Two-electron density-matrix bounds for cyclobutenedione (C₄H₂O₂), (12e, 12o)

The model geometry is planar C2v, with these bond lengths in Å: C1–O1, C4–O2 1.19; C1–C2, C3–C4 1.49; C1–C4 1.55; C2–C3 1.35; C2–H1, C3–H2 1.07. Angles: O1–C1–C2 136°, H1–C2–C1 132°. H is the Coulomb Hamiltonian of 12 electrons in the 12 natural orbitals of a ¹A₁ CASSCF/cc-pVDZ solution, with 15 inner orbitals (8 a₁, 7 b₂) kept full. This finite model is defined by its integrals in double precision, and its lower bounds say nothing about the continuum.

Orbitals (C2v labels; main atomic weights):
1 (a₁): σ(C–C); C1/C4 2s 35%, C2/C3 2p 33%, C1/C4 2p 28%
2 (b₂): σ(C1–C2, C3–C4); C2/C3 2p 35%, C1/C4 2p 29%, C1/C4 2s 20%
3 (a₁): σ(C1–C4); C1/C4 2p 66%, C2/C3 2p 17%
4 (b₁): π(C–O, C–C); C1/C4 2p 44%, C2/C3 2p 32%
5 (a₂): π(C–O); O 2p 67%, C1/C4 2p 31%
6 (b₁): π(C2–C3); C2/C3 2p 57%, O 2p 38%
7 (a₂): π*(C2–C3, C1–C4); C2/C3 2p 55%, C1/C4 2p 25%
8 (b₁): π*(C–O, C–C); C1/C4 2p 52%, O 2p 38%
9 (a₂): π*(C–O, C–C); C2/C3 2p 44%, C1/C4 2p 43%
10 (b₂): σ*(C1–C4); C1/C4 2s 52%, C1/C4 2p 26%
11 (a₁): σ*(C1–C2, C3–C4); C1/C4 2p 32%, C2/C3 2p 26%, C1/C4 2s 17%
12 (b₂): σ*(C–C); C1/C4 2p 57%, C2/C3 2p 23%

The determinant Φ with occupations |222222000000⟩ lies at −302.3149 hartree. E is H's lowest singlet eigenvalue, in millihartree (mEh) from there, and −E will be called the correlation energy. How closely does each positivity condition bound E, and what does it forbid?

Energy bounds are rounded outwards (lower ones down, upper ones up). The gaps and percentages that follow come from the printed numbers, and are rounded down where marked ≥.

⟨H⟩ is linear in the one- and two-electron density matrices (the moments), so its minimum under conditions that every state obeys is a lower bound, here certified in interval arithmetic. The minimizing moments are called the optimum. With annihilators a, occupations n = a†a and their total N, ⟨B†B⟩ ≥ 0 for any linear combination B of monomials aa (D), a†a† (Q) or a†a (G). For aaa (T1) or a†aa (T2), the three-electron terms cancel in ⟨B†B + BB†⟩ ≥ 0. The moments are spin-invariant, and obey the sum rules ⟨X(N − 12)⟩ = ⟨XS_z⟩ = 0 for X = 1 or a†a. So the 12 electrons form 21 singlet and 45 triplet pairs, as do the 12 holes. The 1,428 distinct moments fill blocks of these sizes.
operators | A₁ | A₂ | B₁ | B₂
D, Q, spin 0 | 24 | 18 | 18 | 18
D, Q, spin 1 | 12 | 18 | 18 | 18
G, spin 0 | 36 | 36 | 36 | 36
G, spin 1 | 36 | 36 | 36 | 36
T1, spin 1/2 | 143 | 143 | 143 | 143
T1, spin 3/2 | 55 | 55 | 55 | 55
T2, spin 1/2 | 432 | 432 | 432 | 432
T2, spin 3/2 | 198 | 198 | 198 | 198

H couples Φ by V = 99 mEh to a function with occupations |222211110000⟩ that lies Δ = 898 above it, so those two alone reach about Δ/2 − √(V² + Δ²/4) = −11. Full CI (56,928 ¹A₁ functions) gives a state Ψ with the leading weights |222222000000⟩ 0.858, |222211110000⟩ 0.017, |222220200000⟩ 0.015, |222121101000⟩ 0.011, |222202020000⟩ 0.010, |222112011000⟩ 0.0068 and occupations 1.984, 1.976, 1.969, 1.947, 1.923, 1.901, 0.099, 0.088, 0.045, 0.027, 0.023, 0.018. Ψ proves E ≤ −169.490 and is numerically exact, so a lower bound's gap to that is its own slack. Among cheaper upper bounds, CISD (191 functions) gives −152.5, CISDT (1,511 functions) gives −154.5 and CISDTQ (7,162 functions) gives −168.68.

In the ladder, Pauli caps each spin orbital at one electron. An eigenvalue is the least value of a condition's mean square over B with coefficients of norm 1, and the last column has those below −10⁻⁵ of the next two conditions, at each optimum.
conditions | E ≥ | gap | gap over −E | seconds | eigenvalues
D | −8109 | 7939.51 | 4684% | 0.7 | Q −2.4, G −16
D+Pauli | −6983 | 6813.51 | 4020% | 0.9 | Q −1.0, G −10
DQ | −4109 | 3939.51 | 2324% | 0.9 | G −5.0, T1 −0.50
DG | −214.6 | 45.11 | 27% | 1.1 | Q −0.049, T1 −0.047
DQG | −204.6 | 35.11 | 21% | 1.2 | T1 −0.013, T2 −0.026
DQG+T1 | −185.01 | 15.52 | 9.2% | 4.3 | T2 −0.0093
DQG+T2 | −170.601 | 1.111 | 0.66% | 40 | T1 −0.00011
DQG+T1+T2 | −170.593 | 1.103 | 0.65% | 44 | –

D alone lets orbital 1 [σ(C–C)] hold 3.21 electrons, and Pauli closes 14% of the D gap.

The D+Pauli optimum violates Q, for example on orbital 1 [σ(C–C)]. For B = a†₁↑a†₁↓, B†B = (1−n₁↑)(1−n₁↓) = 1 − n₁↑ − n₁↓ + n₁↑n₁↓ has the mean 0.002 in Ψ, but −0.992 in that optimum. In all, Q closes 42% of the D+Pauli gap. Imposing this inequality alone gives E ≥ −6859, or 4.3% of the gain from Q.

The DQ optimum violates G, for example on orbitals 2 [σ(C1–C2, C3–C4)] and 8 [π*(C–O, C–C)]. For B = a†₂↑a₈↓, B†B = (1−n₂↑)n₈↓ = n₈↓ − n₂↑n₈↓ has the mean 0.001 in Ψ, but −2.182 in that optimum. In all, G closes 99.1% of the DQ gap. Imposing this inequality alone gains next to nothing. All of G on these 2 orbitals gains next to nothing.

The DG optimum violates Q, for example on orbitals 2 [σ(C1–C2, C3–C4)] and 7 [π*(C2–C3, C1–C4)]. Take B₁ = a†₇↑a†₇↓ and B₂ = a†₂↑a†₂↓.
rounded mean of | Ψ | DG
B₁†B₁ = (1−n₇↑)(1−n₇↓) = 1 − n₇↑ − n₇↓ + n₇↑n₇↓ | 0.927 | 0.923
B₂†B₂ = (1−n₂↑)(1−n₂↓) = 1 − n₂↑ − n₂↓ + n₂↑n₂↓ | 0.004 | 0.007
B₁†B₂ = a₇↓a₇↑a†₂↑a†₂↓ = a†₂↑a†₂↓a₇↓a₇↑ | −0.019 | −0.115
In the last column the cross term's size exceeds the Cauchy–Schwarz limit √(0.923×0.007) = 0.080. For B = B₁ + 6B₂, ⟨B†B⟩ = 0.923 + 36×0.007 − 12×0.115 = −0.205, against 0.843 in Ψ. In all, Q closes 22% of the DG gap. Imposing this 2×2 block alone gains next to nothing. All of Q on these 2 orbitals gains next to nothing.

The DQG optimum violates T1, for example on orbitals 4 [π(C–O, C–C)], 5 [π(C–O)], 6 [π(C2–C3)] and 8, 9 [π*(C–O, C–C)]. Take B₁ = a₉↑a₆↑a₄↑ and B₂ = a₈↑a₆↑a₅↑ (braces are anticommutators).
rounded mean of | Ψ | DQG
{B₁†, B₁} = n₄↑n₆↑n₉↑ + (1−n₄↑)(1−n₆↑)(1−n₉↑) = 1 − n₄↑ − n₆↑ − n₉↑ + n₄↑n₆↑ + n₄↑n₉↑ + n₆↑n₉↑ | 0.0071 | 0.0094
{B₂†, B₂} = n₅↑n₆↑n₈↑ + (1−n₅↑)(1−n₆↑)(1−n₈↑) | 0.0100 | 0.0032
{B₁†, B₂} = [n₆↑ + (1−n₆↑)]a†₄↑a†₉↑a₈↑a₅↑ = a†₄↑a†₉↑a₈↑a₅↑ | 0.0073 | 0.0094
In the last column the cross term's size exceeds the Cauchy–Schwarz limit √(0.0094×0.0032) = 0.0055. For B = B₁ − B₂, ⟨B†B + BB†⟩ = 0.0094 + 0.0032 − 2×0.0094 = −0.0062, against 0.0025 in Ψ. In all, T1 closes 56% of the DQG gap. Imposing this 2×2 block alone gains next to nothing. All of T1 on these 5 orbitals gives E ≥ −204.3, or 1.5% of the gain from T1.

The DQG optimum violates T2, for example on orbitals 1 [σ(C–C)], 4 [π(C–O, C–C)], 5 [π(C–O)] and 6 [π(C2–C3)]. Take B₁ = a†₁↓a₅↑a₄↑ and B₂ = a†₁↓a₆↑a₅↑.
rounded mean of | Ψ | DQG
{B₁†, B₁} = (1−n₁↓)n₄↑n₅↑ + n₁↓(1−n₄↑)(1−n₅↑) = n₁↓ − n₁↓n₄↑ − n₁↓n₅↑ + n₄↑n₅↑ | 0.0075 | 0.0076
{B₂†, B₂} = (1−n₁↓)n₅↑n₆↑ + n₁↓(1−n₅↑)(1−n₆↑) | 0.0086 | 0.0031
{B₁†, B₂} = −[(1−n₁↓)n₅↑ − n₁↓(1−n₅↑)]a†₄↑a₆↑ = (n₁↓ − n₅↑)a†₄↑a₆↑ | 0.0001 | −0.0068
In the last column the cross term's size exceeds the Cauchy–Schwarz limit √(0.0076×0.0031) = 0.0049. For B = B₁ + B₂, ⟨B†B + BB†⟩ = 0.0076 + 0.0031 − 2×0.0068 = −0.0029, against 0.0163 in Ψ. In all, T2 closes 97% of the DQG gap. Imposing this 2×2 block alone gains next to nothing. All of T2 on these 4 orbitals gains next to nothing.

T2 closes 93% of the DQG+T1 gap. Its eigenvalue −0.0093 at that optimum belongs to B = 0.25 a†₇↑a₉↑a₆↑ − 0.24 a†₄↓a₆↓a₆↑ − 0.23 n₈↑a₆↑ + 0.22 a†₇↓a₉↓a₆↑ + 0.21 a†₇↑a₈↑a₅↑ + …

The optima's moments, here and above, are uncertified. In this selection, n with no arrow counts both spins, and S is an orbital's spin.
rounded mean of | Ψ | DQG+T1+T2 | DQG+T1 | DQG | DQ
n₁ | 1.984 | 1.983 | 1.982 | 1.977 | 1.000
n₂ | 1.976 | 1.976 | 1.969 | 1.965 | 1.000
n₃ | 1.969 | 1.968 | 1.957 | 1.963 | 1.000
n₄ | 1.947 | 1.946 | 1.946 | 1.942 | 1.000
n₅ | 1.923 | 1.922 | 1.917 | 1.910 | 1.000
n₆ | 1.901 | 1.899 | 1.892 | 1.883 | 1.000
n₇ | 0.099 | 0.101 | 0.114 | 0.111 | 1.000
n₈ | 0.088 | 0.090 | 0.099 | 0.107 | 1.000
n₉ | 0.045 | 0.046 | 0.045 | 0.051 | 1.000
n₁₀ | 0.027 | 0.028 | 0.030 | 0.035 | 1.000
n₁₁ | 0.023 | 0.023 | 0.027 | 0.033 | 1.000
n₁₂ | 0.018 | 0.018 | 0.020 | 0.024 | 1.000
a†₇↑a†₇↓a₆↓a₆↑ | −0.123 | −0.123 | −0.108 | −0.116 | 0.000
a†₈↑a†₈↓a₅↓a₅↑ | −0.102 | −0.102 | −0.097 | −0.103 | 0.000
a†₈↑a†₈↓a₆↓a₆↑ | −0.070 | −0.071 | −0.090 | −0.111 | 0.000
S₇·S₈ | −0.017 | −0.018 | −0.016 | −0.011 | 0.000
S₅·S₆ | −0.016 | −0.016 | −0.017 | −0.022 | 0.000

So −170.593 ≤ E ≤ −169.490. CISD provably holds at least 152.5/204.6 ≥ 74.5% of the correlation energy by DQG, and 152.5/170.593 ≥ 89.3% by DQG+T1+T2.